Building the Kantorovich potential of four electrons on 13 sites of a triangular lattice

A finite lattice model has four electrons, at most one per site. Along two unit vectors at 60°, the sites are A (1,0), B (2,0), C (3,0), D (1,1), E (2,1), F (3,1), G (4,1), H (1,2), J (2,2), K (3,2), L (0,3), M (1,3), P (2,3):

  A B C
   D E F G
    H J K
   L M P

The softened Coulomb pair energy 200/√(r² + 2) is rounded to w = 115, 89, 82, 67, 60, 53, 52 at squared distances r² = 1, 3, 4, 7, 9, 12, 13. The mean occupations are ρ = A 0.1, B 0.15, C 0.3, D 0.1, E 0.2, F 0.4, G 0.8, H 0.15, J 0.3, K 0.6, L 0.15, M 0.25, P 0.5. A plan is a mixture of configurations (lists of occupied sites) with these means, and V is the least mean repulsion of any plan. No quantum state with these occupations has less.

The pair energies are
    B   C   D   E   F   G   H   J   K   L   M   P
A 115  82 115  89  67  52  82  67  53  67  60  52
B     115 115 115  89  67  89  82  67  67  67  60
C          89 115 115  89  82  89  82  60  67  67
D             115  82  60 115  89  67  89  82  67
E                 115  82 115 115  89  82  89  82
F                     115  89 115 115  67  82  89
G                          67  89 115  53  67  82
H                             115  82 115 115  89
J                                 115  89 115 115
K                                      67  89 115
L                                         115  82
M                                             115

Given any potential u on the sites, call a configuration's repulsion minus its sum of u its net energy. If c is the lowest of the 715 net energies, averaging gives V ≥ c + Σ u_i ρ_i. Start from u = 0. The lowest configuration is AGLP, so V ≥ c = 52 + 67 + 52 + 53 + 82 + 82 = 388.

If every lowest configuration has at most k electrons in a set S, but ρ(S) > k, raising u on S by δ gains δ(ρ(S) − k), until a fuller configuration ties. Each step scans many sets for an S with a large gain. It lists the configurations that are lowest, then one that ties with them soonest and its present net energy.
1. S = DEFHJKMP has ρ = 2.5 but gets 1 from AGLP. AFLP has 2 there, at 424, so δ = 36. Now u = (0, 0, 0, 36, 36, 36, 0, 36, 36, 36, 0, 36, 36), c = 352, V ≥ 442.
2. S = CEFGHJKMP has ρ = 3.5 but gets at most 3 from AFLP, AGHP, AGLP. CGHP has 4 there, at 476 − 36 − 36 = 404, so δ = 52. Now u = (0, 0, 52, 36, 88, 88, 52, 88, 88, 88, 0, 88, 88), c = 196, V ≥ 468.
3. S = BCFGJKL has ρ = 2.7 but gets at most 2 from AGHP, CGHP. CGKM has 3 there, at 509 − 52 − 52 − 88 − 88 = 229, so δ = 33. Now u = (0, 33, 85, 36, 88, 121, 85, 88, 121, 121, 33, 88, 88), c = 130, V ≥ 491.1.
4. S = BDEFGJKP has ρ = 3.05 but gets 2 from CGHP, CGKM. BGKM has 3 there, at 472 − 33 − 85 − 121 − 88 = 145, so δ = 15. Now u = (0, 48, 85, 51, 103, 136, 100, 88, 136, 136, 33, 88, 103), c = 100, V ≥ 506.85.
5. S = AEFGJKLP has ρ = 3.05 but gets 2 from BGKM, CGHP, CGKM. EGKM has 3 there, at 531 − 103 − 100 − 136 − 88 = 104, so δ = 4. Now u = (4, 48, 85, 51, 107, 140, 104, 88, 140, 140, 37, 88, 107), c = 92, V ≥ 511.05.
6. S = ABCDEFGHJKL has ρ = 3.25 but gets 3 from BGKM, CGHP, CGKM, EGKM, FGHP. CGHK has 4 there, at 517 − 85 − 104 − 88 − 140 = 100, so δ = 8. Now u = (12, 56, 93, 59, 115, 148, 112, 96, 148, 148, 45, 88, 107), c = 68, V ≥ 513.05.
7. S = ABCEFGJKP has ρ = 3.35 but gets 3 from BGKM, CGHK, CGHP, CGKL, CGKM, CJKL, DGJK, EGKL, EGKM, FGHP. AGJK has 4 there, at 491 − 12 − 112 − 148 − 148 = 71, so δ = 3. Now u = (15, 59, 96, 59, 118, 151, 115, 96, 151, 151, 45, 88, 110), c = 59, V ≥ 514.1.
8. S = KP has ρ = 1.1 but gets 1 from AGJK, BGJK, BGKM, CGHK, CGHP, CGJP, CGKL, CGKM, CJKL, DGJK, EGKL, EGKM, FGHP. AFKP has 2 there, at 491 − 15 − 151 − 151 − 110 = 64, so δ = 5. Now u = (15, 59, 96, 59, 118, 151, 115, 96, 151, 156, 45, 88, 115), c = 54, V ≥ 514.6.
9. S = ABCDEFG has ρ = 2.05 but gets at most 2 from 17 configurations. DFGP has 3 there, at 495 − 59 − 151 − 115 − 115 = 55, so δ = 1. Now u = (16, 60, 97, 60, 119, 152, 116, 96, 151, 156, 45, 88, 115), c = 52, V ≥ 514.65.
10. S = FJLM has ρ = 1.1 but gets at most 1 from 16 configurations. BFKM has 2 there, at 509 − 60 − 152 − 156 − 88 = 53, so δ = 1. Now u = (16, 60, 97, 60, 119, 153, 116, 96, 152, 156, 46, 89, 115), c = 51, V ≥ 514.75.

The lowest configurations can now be mixed into ρ, and such a plan attains the bound:
probability | configuration | repulsion | sum of u
0.2 | EGKM | 82 + 89 + 89 + 115 + 67 + 89 = 531 | 480
0.15 | CGJP | 89 + 89 + 67 + 89 + 82 + 115 = 531 | 480
0.15 | FGHP | 115 + 89 + 89 + 67 + 82 + 89 = 531 | 480
0.1 | AGJK | 52 + 67 + 53 + 89 + 115 + 115 = 491 | 440
0.1 | BFKP | 89 + 67 + 60 + 115 + 89 + 115 = 535 | 484
0.1 | CGKL | 89 + 82 + 60 + 115 + 53 + 67 = 466 | 415
0.1 | DFGP | 82 + 60 + 67 + 115 + 89 + 82 = 495 | 444
0.05 | BFKM | 89 + 67 + 67 + 115 + 82 + 89 = 509 | 458
0.05 | CJKL | 89 + 82 + 60 + 115 + 89 + 67 = 502 | 451
Hence V = 0.2·531 + 0.15·531 + 0.15·531 + 0.1·491 + 0.1·535 + 0.1·466 + 0.1·495 + 0.05·509 + 0.05·502 = 514.75, which is 133.81 below the mean field, Σ_{i<j} w_ij ρ_i ρ_j ≈ 648.56. Relative to that 133.81, the gap was 95% initially, 35% after step 2, 2.8% after step 5, 0.11% after step 8 and 0.075% after step 9.

An error in the potential leaves the bound valid, at this price:
change | a lowest configuration | change in c | change in Σ u_i ρ_i | loss
u_G + 5 | AGJK | −5 | 4 | 1
u_G − 5 | AFKP | 0 | −4 | 4
u_F + 5 | AFKP | −5 | 2 | 3
u_F − 5 | AGJK | 0 | −2 | 2
u_M + 5 | BFKM | −5 | 1.25 | 3.75
u_M − 5 | AFKP | 0 | −1.25 | 1.25
u_H + 5 | FGHP | −5 | 0.75 | 4.25
u_H − 5 | AFKP | 0 | −0.75 | 0.75